Gap of an XYZ ferromagnet at its factorizing field on the square bilayer

Spins ½ sit on the square bilayer (each site has 4 in-plane bonds and 1 interlayer bond). H sums a term h over the bonds: P + (2/3)Q on in-plane bonds and 2P + 2Q on interlayer bonds, where P projects on 3|↑↑⟩ − 4|↓↓⟩ and Q on the singlet. Bound the least nonzero level Δ in the limit of large tori.

All bounds are rounded outwards (lower ones down, upper ones up). The percentage width comes from the printed bounds.

In Pauli matrices, h = 5/12 − (61/150)XX′ + (11/150)YY′ + (1/12)ZZ′ − (7/100)(Z + Z′) on in-plane bonds and h = 1 − (49/50)XX′ − (1/50)YY′ − (7/50)(Z + Z′) on interlayer bonds. The two uniform products of |↑⟩ ± (√3/2)|↓⟩ have zero energy, and overlap by 1/7 per site.

Upper bounds. Call one ground state's spin 0 and the orthogonal spin 1. Then h on in-plane bonds gives 01 the energy 61/75 and 11 the energy 1/25, with amplitude 11/75 for 01 ↔ 10 and −2√3/25 for 01 ↔ 11; h on interlayer bonds gives 01 the energy 49/25 and 11 the energy 2/25, with amplitude −1/25 for 01 ↔ 10 and −4√3/25 for 01 ↔ 11. Waves of a few flips become orthogonal to both ground states on large tori. One flip spread evenly over all sites costs 4 × 24/25 + 1 × 48/25 = 144/25. The normalized uniform waves of one flip, two on in-plane bonds and two on interlayer bonds have the matrix [[144/25,−4√6/25,−4√6/25], [−4√6/25,221/25,0], [−4√6/25,0,494/75]], whose lowest level gives Δ ≤ 5.57. The best one-flip Bloch wave found gives Δ ≤ 4.59. Bloch waves of all configurations within 1, 2 moves of one flip (7, 39 per cell, 0.05 s) give 4.513, 4.512, and 96.4% of the best one's weight is on single flips. Allowing up to 4 moves gains nothing in the first 4 digits.

Lower bounds come from H² ≥ γH. In H², products of disjoint bonds are ≥ 0, and adjacent ones obey {h,h′} ≥ −c(h + h′), with c set by the worse parity sector of three spins:
in-plane then in-plane, on ↓↑↑, ↑↓↑, ↑↑↓, ↓↓↓: h + h′ = [[52,−25,0,−36], [−25,50,−25,0], [0,−25,52,−36], [−36,0,−36,96]]/75, {h,h′} = [[1350,−1300,1921,−2628], [−1300,1250,−1300,1800], [1921,−1300,1350,−2628], [−2628,1800,−2628,4608]]/5625, c = 0.1464 ≤ 0.147
in-plane then interlayer, on ↑↑↑, ↓↓↑, ↓↑↓, ↑↓↓: h + h′ = [[81,−36,0,−72], [−36,123,−75,0], [0,−75,100,−25], [−72,0,−25,121]]/75, {h,h′} = [[972,−1548,1500,−1248], [−1548,2400,−1825,1489], [1500,−1825,1250,−1425], [−1248,1489,−1425,1600]]/1875, c = 0.2012 ≤ 0.202
Also (2/3)h ≤ h² ≤ h on in-plane bonds and h² = 2h on interlayer bonds. So the weakest bonds, the in-plane ones, are left with γ = 2/3 − 6 × 0.147 − 2 × 0.202 ≈ −0.62, which proves nothing.

Knabe's argument squares the star of bonds at each site, which counts each adjacent pair once and each h² twice. The star of 5 has gap ≥ 0.788. Then the weakest bonds, the interlayer ones, are left with γ = 0.788 + 0.788 − 2 ≈ −0.42, which proves nothing.
The squares of bonds have gap 4/3 or ≥ 1.528 (a root of 5625x² − 24375x + 24118). Square each instead, correct the count of h², and pay c for the adjacent pairs left over. Then the weakest bonds, the interlayer ones, are left with γ = 4 × 1.528 − 6, and Δ ≥ 0.112.

A semidefinite program instead splits H² − γH, sharing out its nearby products and each P and Q among clusters so that every cluster's operator is ≥ 0:
clusters added | shapes so far | unknown weights | Δ ≥ | seconds
three connected sites | 3 | 8 | fails (≈ −0.33) | 0.02
a site with its neighbours and all their mutual bonds | 4 | 15 | 0.743 | 0.07
loops of 4 sites | 6 | 26 | 2.49 | 0.08
all connected sets of 4 | 16 | 95 | 2.49 | 0.2
all connected sets of 5 | 51 | 533 | 2.84 | 1
two loops with a common bond, up to 7 sites | 55 | 598 | 4.482 | 2
Without the products of disjoint bonds, the last row would give 0.746.

So 4.482 ≤ Δ ≤ 4.512, a width of 0.66% of the upper bound.